Contact forces on a line: energy bounds for AABB and AAABB with masses 1 : 2

Particles on a continuous line, at zero total momentum, have H = Σpᵢ²/2mᵢ − Σgᵢⱼ δ(xᵢ − xⱼ), with ħ = 1, masses m_A = 1 and m_B = 2, and couplings g_AA = 0, g_AB = 1 and g_BB = 1. Like particles are bosons. Bound the bottom E of the spectrum of AABB and AAABB, and test its stability.

Bounds given as decimals are rounded outwards (lower ones down, upper ones up), and decimal values of ε down. Percentages come from the printed numbers.

Pairs. If the kinetic energy is shared out as Σaᵢⱼpᵢⱼ², with pᵢⱼ conjugate to xᵢ − xⱼ, each attractive pair contributes at least −g²/4a. With μ the reduced mass, the naive a = 1/[2μ(N − 1)], for N particles, drops the pairs' overall motion, and Hall and Post's a = (mᵢ + mⱼ)/(2μΣm) does not. Their optimized version also mixes spectators' momenta into each pᵢⱼ (particles are numbered alphabetically). Percentages are gaps to the best upper bound, relative to its size.
For AABB, the attractive pairs AB and BB get a = (1/4, 1/6) and E ≥ 4 × (−1) − 3/2 = −11/2 (107%), or a = (3/8, 1/3) and E ≥ 4 × (−2/3) − 3/4 = −41/12 (28%). With p₁₃ = (p₁ − p₃)/2 − (29/111)p₂ − (43/222)p₄ and p₃₄ = (p₃ − p₄)/2, the shares can be a = (0.4313, 0.3381), rounded down, and E ≥ −3.058 (15%).
For AAABB, the attractive pairs AB and BB get a = (3/16, 1/8) and E ≥ 6 × (−4/3) − 2 = −10 (163%), or a = (9/28, 2/7) and E ≥ 6 × (−7/9) − 7/8 = −133/24 (46%). With p₁₄ = (p₁ − p₄)/2 − (131/472)(p₂ + p₃) − (105/472)p₅ and p₄₅ = (p₄ − p₅)/2, the shares can be a = (0.41350, 0.30888), rounded down, and E ≥ −4.437 (17%).

Orderings. Cut space into the orderings of the particles, and split each contact's g into shares y and y′ for the two orderings that meet there. In one ordering, give the particles numbers u that step up by y from left to right. Completing the squares |∂ᵢΨ + 2mᵢuᵢΨ|², with Σmu shifted to 0, absorbs those shares and leaves the energy ε = −2[Σmu² − (Σmu)²/Σm], so E ≥ min ε. One choice is y = g/2. Another is Barta's, 2mᵢuᵢ = −∂ᵢ ln ψ for ψ = exp(−Σκᵢⱼ|xᵢ − xⱼ|) with κ = μg, and then ε is ψ's local energy. Mirror images are counted together.
For AABB, κ = 0 (AA), 2/3 (AB) and 1 (BB).
ordering | ε for y = g/2 | 2mu from ψ | its ε
AABB | −2 | −4/3, −4/3, 1/3, 7/3 | −19/6
ABAB | −11/3 | −4/3, −1, 0, 7/3 | −5/2
ABBA | −11/4 | −4/3, −1, 1, 4/3 | −41/18
BAAB | −2 | −7/3, 0, 0, 7/3 | −49/18
Halving is limited by ABAB, where u = (0, 1/2, 1, 3/2) and E ≥ −2[6 − 5²/6] = −11/3 (38%). Barta's choice is limited by AABB, and gives E ≥ −19/6 (19%).
For AAABB, κ = 0 (AA), 2/3 (AB) and 1 (BB).
ordering | ε for y = g/2 | 2mu from ψ | its ε
AAABB | −17/7 | −4/3, −4/3, −4/3, 1, 3 | −31/6
AABAB | −34/7 | −4/3, −4/3, −1/3, 0, 3 | −73/18
AABBA | −26/7 | −4/3, −4/3, −1/3, 5/3, 4/3 | −61/18
ABAAB | −26/7 | −4/3, −5/3, 0, 0, 3 | −23/6
ABABA | −6 | −4/3, −5/3, 0, 5/3, 4/3 | −19/6
BAAAB | −2 | −3, 0, 0, 0, 3 | −9/2
Halving is limited by ABABA, where u = (0, 1/2, 1, 3/2, 2) and E ≥ −2[10 − 7²/7] = −6 (58%). Barta's choice is limited by AAABB, and gives E ≥ −31/6 (36%).

Best shares. Maximizing min ε, with y + y′ ≥ g at each contact, is a convex problem, whose solution is rounded here. The last column compares its multipliers with the orderings' probabilities in the best one-term trial state, each rounded so that they add up to 1. For AABB:
ordering | y | ε | probability
AABB | 0, 0.651, 0.5 | −2.665 | 0.331 / 0.303
ABAB | 0.423, 0.349, 0.514 | −2.671 | 0.319 / 0.328
ABBA | 0.486, 0.5, 0.486 | −2.667 | 0.254 / 0.269
BAAB | 0.577, 0, 0.577 | −2.664 | 0.096 / 0.100
So E ≥ −2.671, and with six decimals in y, E ≥ −2.6671 (0.27%, 0.06 s).
For AAABB:
ordering | y | ε | probability
AAABB | 0, 0, 0.736, 0.5 | −3.834 | 0.168 / 0.142
AABAB | 0, 0.51, 0.264, 0.59 | −3.839 | 0.182 / 0.170
AABBA | 0, 0.578, 0.5, 0.41 | −3.831 | 0.325 / 0.351
ABAAB | 0.308, 0.49, 0, 0.645 | −3.831 | 0.149 / 0.148
ABABA | 0.355, 0.422, 0.422, 0.355 | −3.840 | 0.137 / 0.153
BAAAB | 0.692, 0, 0, 0.692 | −3.831 | 0.039 / 0.036
So E ≥ −3.840, and with six decimals in y, E ≥ −3.834 (0.68%, 0.03 s).

Upper bounds. The state exp(−Σ c × gap between neighbours) is continuous if each rate c depends only on the two groups that the gap separates, and an ordering then has weight Π1/c, as does its mirror image.
For AABB, ψ has c = 4/3 (A|ABB), 7/3 (B|AAB), 8/3 (AA|BB) and 7/3 (AB|AB), and the weighted mean of its ε gives E ≤ −2.649. Rates (1.4, 2.3, 2.6, 2.4) give −2.6559, and a sum of six such terms gives −2.6599 (2.4 s).
For AAABB, ψ has c = 4/3 (A|AABB), 3 (B|AAAB), 8/3 (AA|ABB), 3 (AB|AAB) and 4 (BB|AAA), and the weighted mean of its ε gives E ≤ −3.781. Rates (1.4, 2.9, 2.7, 3.1, 3.7) give −3.803, and a sum of six such terms gives −3.808 (0.9 s).

Result. The same method bounds the fragments, whose energies are the break-up thresholds. For AABB, −2.6671 ≤ E ≤ −2.6599. The thresholds obey E(ABB) ≥ −1.5496, E(AAB) ≥ −0.6863, E(AB) + E(AB) ≥ −0.6667 and E(BB) + E(AA) ≥ −0.5000, so AABB is stable by at least 1.1. For AAABB, −3.834 ≤ E ≤ −3.808. The thresholds obey E(AABB) ≥ −2.668, E(ABB) + E(AA) ≥ −1.550, E(AAAB) ≥ −1.053 and E(AAB) + E(AB) ≥ −1.020, and the rest are no lower than the last, so AAABB is stable by at least 1.1.